# Completing a square for each off-diagonal term: one C–N π bond and one C–N σ bond of cytosine with its N1–C2 bond stretched to 1.55 Å

Cytosine (C₄H₅N₃O, SMILES Nc1cc[nH]c(=O)n1, with its heavy atoms numbered from the left), with its N1–C2 bond stretched from 1.35 to 1.55 Å. Bond lengths in Å: C2–N8 1.31. We keep 4 electrons in 4 localized RHF/6-31G orbitals, and freeze the other 54. Filled in the mean field: 1 = σ(N1–C2), 2 = π(C2–N8). Empty: 3 = π*(C2–N8), 4 = σ*(N1–C2). Only the repulsion integrals that round to at least 40 millihartree in size are kept, and the mean field of the others is included in h.

H = Σ h_pq E_pq + ½ Σ (pq|rs) (E_pq E_rs − δ_qr E_ps), where E_pq = a†_p↑ a_q↑ + a†_p↓ a_q↓. It is defined by these rounded integrals, in units of 10 millihartree, with h_pq = h_qp and (pq|rs) = (qp|rs) = (rs|pq). Any others are zero.
h11 = −209, h22 = −157, h33 = −132, h44 = −128, h14 = 8, h23 = −8
(11|11) = 69, (11|22) = 30, (11|33) = 42, (11|44) = 65, (22|22) = 49, (22|33) = 42, (22|44) = 32, (33|33) = 49, (33|44) = 45, (44|44) = 66
(14|14) = 17, (23|23) = 10
(11|14) = 4, (11|23) = 7, (22|14) = −6, (22|23) = −7, (33|14) = −9, (33|23) = 4, (44|23) = 8

Proved bounds are rounded outwards, the gaps between them come from the printed numbers, and a number after “at most” is rounded up. Means, estimates and other approximate numbers below are rounded one at a time, so a list of them can miss its exact total in the last digit, and one that shows as zero may just be small. The bounds and gains that are used to compare choices come from unrounded coefficients, so a proof with rounded ones can differ from them. Choices that are combined are tuned again together, so their gains do not simply add.

The aim is to bound the lowest energy E with two up and two down electrons from below, by using the Cauchy–Schwarz inequality to trade every term that moves electrons for terms that only count them.

## A trial state

H is small enough to diagonalize numerically, so we use the ground state and its energy to choose a short trial state, allowing up to nine configurations and 30 determinants in all. For an upper bound, mix these configurations, where |2↑↓0⟩ means a†_1↑ a†_1↓ a†_2↑ a†_3↓ acting on the vacuum, and so on:
φ1 = |2200⟩
φ2 = |0202⟩
φ3 = |2020⟩
φ4 = |2↑↓0⟩ − |2↓↑0⟩
The determinant |2200⟩ has the energy −2·209 − 2·157 + 69 + 49 + 4·30 = −494. By the Slater–Condon rules, the lower triangle of ⟨φi|H + 494|φj⟩ is
φ1: 0
φ2: 17, 167
φ3: 10, 0, 98
φ4: −2, 0, 20, 104
Take ψ = 50 φ1 − 5 φ2 − 5 φ3 + 2 φ4. Then ⟨ψ|H + 494|ψ⟩ = −7259 and ⟨ψ|ψ⟩ = 2558, so E ≤ −494 − 7259/2558 ≤ −496.83.

## The terms to pay for

Write a1 = a_1↑ and b1 = a_1↓, x1 = a1†a1 and y1 = b1†b1 for their occupations, x1′ = 1 − x1, and so on. Let D be the part of H that is diagonal in these occupations. The ground state can be taken even or odd under reversing all spins. Then a term and its mirror image have the same mean, so we add their coefficients, and we average over each determinant and its mirror image. Measured from −494, D has the values
|2200⟩ 0, |2↑↓0⟩ 42, |↑2↓0⟩ 64, |2↑0↓⟩ 65, |↑20↓⟩ 81, |↑↓↓↑⟩ 97, |2020⟩ 98, |↑↓20⟩ 101, |↑↓↑↓⟩ 124, |↑↑↓↓⟩ 124, |20↑↓⟩ 127, |↑↓02⟩ 145, |02↑↓⟩ 152, |0220⟩ 162, |0202⟩ 167, |↑02↓⟩ 181, |2002⟩ 181, |0↑2↓⟩ 190, |↑0↓2⟩ 208, |0↑↓2⟩ 211, |0022⟩ 269

The amplitude of a single hop can depend on the other occupations. Wherever the hop can act, we can rewrite it by using x + x′ = 1 and the fixed numbers of electrons: the x add up to 2 and the y add up to 2. We choose the form whose pieces will be cheapest, which usually means factors that are rarely 1 in ψ:
a3†a2: −16 + 14 x1 + 14 y1 − 14 y2 + 8 y3 + 16 x4 + 16 y4 becomes 2 x1′ − 6 y1′ + 20 y2′ − 2 y2 + 8 y4
a4†a1: 16 + 8 y1 − 12 x2 − 12 y2 − 18 x3 − 18 y3 becomes −20 y1′ − 6 x2′ − 6 y3 + 12 y4

The rest of H is then Σ t (X + X†), with these terms.

| term | X | t | 2t ⟨X⟩ in ψ |
| --- | --- | --- | --- |
| 1 | a1†b4†b1a4 | 17 | 0.00 |
| 2 | a2†b3†b2a3 | 10 | 0.03 |
| 3 | a3†b3†b2a2 | 10 | −1.95 |
| 4 | a4†b4†b1a1 | 17 | −3.32 |
| 5 | x1′a3†a2 | 2 | 0.00 |
| 6 | y1′a3†a2 | −6 | 0.00 |
| 7 | y2a3†a2 | −2 | −0.16 |
| 8 | y2′a3†a2 | 20 | −0.16 |
| 9 | y4a3†a2 | 8 | 0.00 |
| 10 | y1′a4†a1 | −20 | 0.00 |
| 11 | x2′a4†a1 | −6 | 0.00 |
| 12 | y3a4†a1 | −6 | 0.00 |
| 13 | y4a4†a1 | 12 | 0.00 |

## Choosing how to factor each term

If X = ±A†B, and α and β are positive with αβ ≥ t², then
α A†A + β B†B + t (X + X†) = (αA ± tB)†(αA ± tB)/α + (β − t²/α) B†B ≥ 0.
So the term can be traded for −α A†A − β B†B, which is diagonal. In a state where these two have the means p and q, the best ratio is α/β = q/p, and the trade costs 2|t| √(pq). We want the factoring with the smallest pq, among those with at most two fermion operators in each factor. To estimate p and q, use ψ, adding 0.001 to the probability of every determinant, without normalizing again, so that none is free.

Term 1, a1†b4†b1a4:
(b4a1)†(b1a4): ⟨x1y4⟩ ≈ 0.009 and ⟨x4y1⟩ ≈ 0.009, which costs about 0.31
−(b1†a1)†(b4†a4): ⟨x1y1′⟩ ≈ 0.009 and ⟨x4y4′⟩ ≈ 0.009, which costs about 0.31
(a4†a1)†(b4†b1): ⟨x1x4′⟩ ≈ 1.00223 and ⟨y1y4′⟩ ≈ 1.00223, which costs about 34.08
(b1†b4)†(a1†a4): ⟨y1′y4⟩ ≈ 0.0218 and ⟨x1′x4⟩ ≈ 0.0218, which costs about 0.74
−(a4†b4)†(a1†b1): ⟨x4′y4⟩ ≈ 0.009 and ⟨x1′y1⟩ ≈ 0.009, which costs about 0.31
(a4†b1†)†(a1†b4†): ⟨x4′y1′⟩ ≈ 0.009 and ⟨x1′y4′⟩ ≈ 0.009, which costs about 0.31
Take (b4a1)†(b1a4).

Term 3, a3†b3†b2a2:
(b3a3)†(b2a2): ⟨x3y3⟩ ≈ 0.01877 and ⟨x2y2⟩ ≈ 0.99610, which costs about 2.73
−(b2†a3)†(b3†a2): ⟨x3y2′⟩ ≈ 0.01877 and ⟨x2y3′⟩ ≈ 0.99610, which costs about 2.73
(a2†a3)†(b3†b2): ⟨x2′x3⟩ ≈ 0.02334 and ⟨y2y3′⟩ ≈ 1.00066, which costs about 3.06
(b2†b3)†(a3†a2): ⟨y2′y3⟩ ≈ 0.02334 and ⟨x2x3′⟩ ≈ 1.00066, which costs about 3.06
−(a2†b3)†(a3†b2): ⟨x2′y3⟩ ≈ 0.01877 and ⟨x3′y2⟩ ≈ 0.99610, which costs about 2.73
(a2†b2†)†(a3†b3†): ⟨x2′y2′⟩ ≈ 0.01877 and ⟨x3′y3′⟩ ≈ 0.99610, which costs about 2.73
Take (b3a3)†(b2a2).

Term 4, a4†b4†b1a1:
(b4a4)†(b1a1): ⟨x4y4⟩ ≈ 0.0188 and ⟨x1y1⟩ ≈ 0.9992, which costs about 4.66
−(b1†a4)†(b4†a1): ⟨x4y1′⟩ ≈ 0.0188 and ⟨x1y4′⟩ ≈ 0.9992, which costs about 4.66
(a1†a4)†(b4†b1): ⟨x1′x4⟩ ≈ 0.02177 and ⟨y1y4′⟩ ≈ 1.00223, which costs about 5.02
(b1†b4)†(a4†a1): ⟨y1′y4⟩ ≈ 0.02177 and ⟨x1x4′⟩ ≈ 1.00223, which costs about 5.02
−(a1†b4)†(a4†b1): ⟨x1′y4⟩ ≈ 0.0188 and ⟨x4′y1⟩ ≈ 0.9992, which costs about 4.66
(a1†b1†)†(a4†b4†): ⟨x1′y1′⟩ ≈ 0.0188 and ⟨x4′y4′⟩ ≈ 0.9992, which costs about 4.66
Take (b4a4)†(b1a1).

Term 8, y2′a3†a2:
(b2†a3)†(b2†a2): ⟨x3y2′⟩ ≈ 0.0188 and ⟨x2y2′⟩ ≈ 0.0106, which costs about 0.56
−(a2†b2†)†(a3†b2†): ⟨x2′y2′⟩ ≈ 0.0188 and ⟨x3′y2′⟩ ≈ 0.0106, which costs about 0.56
(y2′)†(a3†a2): ⟨y2′⟩ ≈ 0.0293 and ⟨x2x3′⟩ ≈ 1.0007, which costs about 6.85
(a2†a3)†(y2′): ⟨x2′x3⟩ ≈ 0.0233 and ⟨y2′⟩ ≈ 0.0293, which costs about 1.05
Take (b2†a3)†(b2†a2).

Term 9, y4a3†a2:
(b4a3)†(b4a2): ⟨x3y4⟩ ≈ 0.009 and ⟨x2y4⟩ ≈ 0.019, which costs about 0.21
−(a2†b4)†(a3†b4): ⟨x2′y4⟩ ≈ 0.009 and ⟨x3′y4⟩ ≈ 0.019, which costs about 0.21
(y4)†(a3†a2): ⟨y4⟩ ≈ 0.0278 and ⟨x2x3′⟩ ≈ 1.0007, which costs about 2.67
(a2†a3)†(y4): ⟨x2′x3⟩ ≈ 0.023 and ⟨y4⟩ ≈ 0.028, which costs about 0.41
Take (b4a3)†(b4a2).

## Balancing the squares

Factor the other terms by the same rule. The bound will be the lowest value of what is left of D, so no determinant may be lowered too far. Each proof is tuned with a small margin for rounding and a slight preference for small α and β, which can lower its bound a little. With the ratios that suit ψ, |↑↓02⟩ would be left at about −51.1. Shifting the ratios numerically, to make the lowest value as high as possible, gives these.

| term | t | X | α A†A | β B†B | slack in ψ |
| --- | --- | --- | --- | --- | --- |
| 1 | 17 | (b4a1)†(b1a4) | 17 x1y4 | 17 x4y1 | 0.00 |
| 2 | 10 | (b3a2)†(b2a3) | 10 x2y3 | 10 x3y2 | 0.06 |
| 3 | 10 | (b3a3)†(b2a2) | 56.4 x3y3 | 1.78 x2y2 | 0.35 |
| 4 | 17 | (b4a4)†(b1a1) | 86.7 x4y4 | 3.34 x1y1 | 0.83 |
| 5 | 2 | −(a1†a2†)†(a1†a3†) | 6.4 x1′x2′ | 0.63 x1′x3′ | 0.01 |
| 6 | −6 | (b1†a3)†(b1†a2) | 0.79 x3y1′ | 46 x2y1′ | 0.45 |
| 7 | −2 | (b2a3)†(b2a2) | 16 x3y2 | 0.25 x2y2 | 0.12 |
| 8 | 20 | (b2†a3)†(b2†a2) | 28.2 x3y2′ | 14.19 x2y2′ | 0.14 |
| 9 | 8 | (b4a3)†(b4a2) | 25.9 x3y4 | 2.48 x2y4 | 0.02 |
| 10 | −20 | (b1†a4)†(b1†a1) | 25.6 x4y1′ | 15.63 x1y1′ | 0.25 |
| 11 | −6 | (a1†a2†)†(a2†a4†) | 17.4 x1′x2′ | 2.07 x2′x4′ | 0.02 |
| 12 | −6 | (b3a4)†(b3a1) | 17.4 x4y3 | 2.07 x1y3 | 0.02 |
| 13 | 12 | (b4a4)†(b4a1) | 8.33 x4y4 | 17.3 x1y4 | 0.08 |

What is left of D is
|2200⟩ −5.37, |2↑↓0⟩ 11.495, |↑2↓0⟩ 12.12, |2↑0↓⟩ 27.675, |↑20↓⟩ 20.95, |↑↓↓↑⟩ 31.265, |2020⟩ 5.92, |↑↓20⟩ −4.875, |↑↓↑↓⟩ 42.045, |↑↑↓↓⟩ 28.265, |20↑↓⟩ 60.19, |↑↓02⟩ −4.945, |02↑↓⟩ 49.57, |0220⟩ 20.78, |0202⟩ −4.77, |↑02↓⟩ 26.92, |2002⟩ 31.33, |0↑2↓⟩ 23.025, |↑0↓2⟩ 18.02, |0↑↓2⟩ 6.775, |0022⟩ −4.12
Its lowest value gives E ≥ −494 − 5.37 = −499.37. That is at most 2.54 below the upper bound. The slacks in the table account for 2.35, and determinants that are left above the lowest for 0.17. Rounding accounts for the remaining 0.02.

## Looking for better squares

No ratios can do much better with these squares, because they can't rule out a mixture of determinants with about these probabilities, each including its mirror image, in which the terms lower the energy by as much as the squares allow:
|2200⟩ 0.937, |↑↓20⟩ 0.028, |↑↓02⟩ 0.034, |0202⟩ 0.00026, |0022⟩ 0.0016
These are rounded, and any under 0.000001 are left out, so they may not add up to exactly 1.

A new square can help only if it rules that mixture out.
- Another factoring can help only if its pq is smaller for the mixture.
- Putting 1 = a†a + aa† between A† and B, for any spin orbital, gives factors with one more fermion operator, which lower fewer determinants.
- A square of two products lets its term lower the energy, whatever its sign in ψ. If the term doesn't really lower the energy, add a third product that cancels the other two on ψ. Its cross terms change other terms' coefficients.

For each term, we scan all the other factorings, and all the ways to insert 1 just once in its present factoring, to find which cost least for the mixture. We also scan the terms' factors for a third product that cancels well. The candidates are the most promising few of each kind, judged by their costs and by the terms' signs in ψ.

With the best unrounded ratios, the squares so far give about −499.33. Here are the candidates that the scan picks, with costs from the unrounded probabilities, and each with the rise from that when all the ratios are balanced again (computed, not proved).
1. Square b3a2 + b2a3 − 0.08 b2a2 for term 2. That term's full cost for the mixture is 0.28, and it contributes 0.03 in ψ. Rise: 0.29.
2. Factor some of term 3 as (a2†b2†)†(a3†b3†). Its cost for the mixture goes from 3.31 to 0.79. Rise: 0.45.
3. Insert x1 + x1′ in term 3, for (b3a3a1)†(b2a2a1) + (a1†b3a3)†(a1†b2a2). Its cost for the mixture goes from 3.31 to 2.31. Rise: 0.54.
4. Factor some of term 4 as (a1†b1†)†(a4†b4†). Its cost for the mixture goes from 6.21 to 1.44. Rise: 0.95.
5. Insert x2 + x2′ in term 4, for −(b4a4a2)†(b1a2a1) + (a2†b4a4)†(a2†b1a1). Its cost for the mixture goes from 6.21 to 4.31. Rise: 1.11.
6. Square b2†a3 + b2†a2 − 0.06 b3†a2 for term 8. That term's full cost for the mixture is 0.87, and it contributes −0.16 in ψ. Rise: 0.00.
7. Insert x1 + x1′ in term 10, for −(a1†b1†a4)†(x1b1†). Its cost for the mixture goes from 0.96 to 0.30. Rise: 0.47.
We add them in turn, largest rise first, and keep up to four that each gain more than 0.03 plus 6% of the gap to the upper bound, both alone and on top of those already kept. If together they close less than 15% of that gap, we keep none.
Take candidates 3 and 5, for a bound of about −497.67. The other large rises overlap with these.

What can't be ruled out now is a mixture of determinants with about these probabilities, each including its mirror image, in which the terms lower the energy by as much as the squares allow:
|2200⟩ 0.956, |2020⟩ 0.013, |↑↓20⟩ 0.0096, |↑↓02⟩ 0.011, |0202⟩ 0.0091, |0↑↓2⟩ 0.00086
These are rounded, and any under 0.000001 are left out, so they may not add up to exactly 1.

With the best unrounded ratios, the squares so far give about −497.67. Here are the candidates that the scan picks, with costs from the unrounded probabilities, and each with the rise from that when all the ratios are balanced again (computed, not proved).
1. Square b3a2 + b2a3 − 0.08 b2a2 for term 2. That term's full cost for the mixture is 0.10, and it contributes 0.03 in ψ. Rise: 0.10.
2. Factor some of term 3 as (a2†b2†)†(a3†b3†). Its cost for the mixture goes from 2.76 to 2.28. Rise: 0.04.
3. Factor some of term 4 as (a1†b1†)†(a4†b4†). Its cost for the mixture goes from 4.41 to 3.35. Rise: 0.09.
4. Insert y1 + y1′ in term 7, for (b2b1a3)†(b2b1a2) + (b1†b2a3)†(b1†b2a2). Its cost for the mixture goes from 0.28 to 0.03. Rise: 0.05.
5. Insert x1 + x1′ in term 8, for (b2†a3a1)†(b2†a2a1) + (a1†b2†a3)†(a1†b2†a2). Its cost for the mixture goes from 0.56 to 0.29. Rise: 0.09.
6. Square b2†a3 + b2†a2 − 0.06 b3†a2 for term 8. That term's full cost for the mixture is 0.56, and it contributes −0.16 in ψ. Rise: 0.05.
7. Insert x4 + x4′ in term 13, for −(x4b4)†(a4†b4a1). Its cost for the mixture goes from 0.27 to 0.00. Rise: 0.11.
Take candidates 1 and 7, for a bound of about −497.38.

We allow only two rounds, so we stop here.

## The improved proof

With |A|² = A†A, subtract
10|b3a2 + b2a3 − 0.08 b2a2|², which takes 10 x2y3 + 10 x3y2 + 0.064 x2y2 from D
That leaves t = 0 for term 2 and t = −0.4 for term 7.

| term | t | X | α A†A | β B†B | slack in ψ |
| --- | --- | --- | --- | --- | --- |
| 1 | 17 | (b4a1)†(b1a4) | 17 x1y4 | 17 x4y1 | 0.00 |
| 3 | 10 | (b3a3a1)†(b2a2a1) | 78.7 x1x3y3 | 1.28 x1x2y2 | 0.07 |
| 3 | 10 | (a1†b3a3)†(a1†b2a2) | 17.2 x1′x3y3 | 5.82 x1′x2y2 | 0.06 |
| 4 | 17 | −(b4a4a2)†(b1a2a1) | 142 x2x4y4 | 2.04 x1x2y1 | 0.06 |
| 4 | 17 | (a2†b4a4)†(a2†b1a1) | 37.8 x2′x4y4 | 7.65 x1x2′y1 | 0.09 |
| 5 | 2 | −(a1†a2†)†(a1†a3†) | 11 x1′x2′ | 0.37 x1′x3′ | 0.00 |
| 6 | −6 | (b1†a3)†(b1†a2) | 9.94 x3y1′ | 3.63 x2y1′ | 0.04 |
| 7 | −0.4 | (b2a3)†(b2a2) | 6.3 x3y2 | 0.03 x2y2 | 0.01 |
| 8 | 20 | (b2†a3)†(b2†a2) | 12.5 x3y2′ | 32 x2y2′ | 0.02 |
| 9 | 8 | (b4a3)†(b4a2) | 35.5 x3y4 | 1.81 x2y4 | 0.02 |
| 10 | −20 | (b1†a4)†(b1†a1) | 13.7 x4y1′ | 29.2 x1y1′ | 0.13 |
| 11 | −6 | (a1†a2†)†(a2†a4†) | 38.1 x1′x2′ | 0.95 x2′x4′ | 0.01 |
| 12 | −6 | (b3a4)†(b3a1) | 28.2 x4y3 | 1.28 x1y3 | 0.01 |
| 13 | 12 | −(x4b4)†(a4†b4a1) | 2.51 x4y4 | 57.4 x1x4′y4 | 0.02 |

What is left of D is
|2200⟩ −3.414, |2↑↓0⟩ 6.89, |↑2↓0⟩ 30.151, |2↑0↓⟩ −2.45, |↑20↓⟩ 14.151, |↑↓↓↑⟩ 19.905, |2020⟩ −3.08, |↑↓20⟩ −3.035, |↑↓↑↓⟩ −2.93, |↑↑↓↓⟩ 6.64, |20↑↓⟩ 34.435, |↑↓02⟩ −2.95, |02↑↓⟩ 84.546, |0220⟩ 99.016, |0202⟩ −2.934, |↑02↓⟩ −2.235, |2002⟩ 99.04, |0↑2↓⟩ 61.49, |↑0↓2⟩ 65.95, |0↑↓2⟩ 11.465, |0022⟩ 62.55
Its lowest value gives E ≥ −494 − 3.414 = −497.414. That is at most 0.59 below the upper bound. The slacks in the table account for 0.54, the squares of three products for 0.00, and determinants that are left above the lowest for 0.04. Rounding accounts for the remaining 0.01.

## Result

So, rounding outwards, −497.42 ≤ E ≤ −496.83 is proved for this Hamiltonian. The window is 0.59 wide (about 5.9 millihartree), against the 2.83 by which the upper bound lies below the lowest determinant. Diagonalizing in floating point gives E ≈ −496.88, which isn't part of the proof.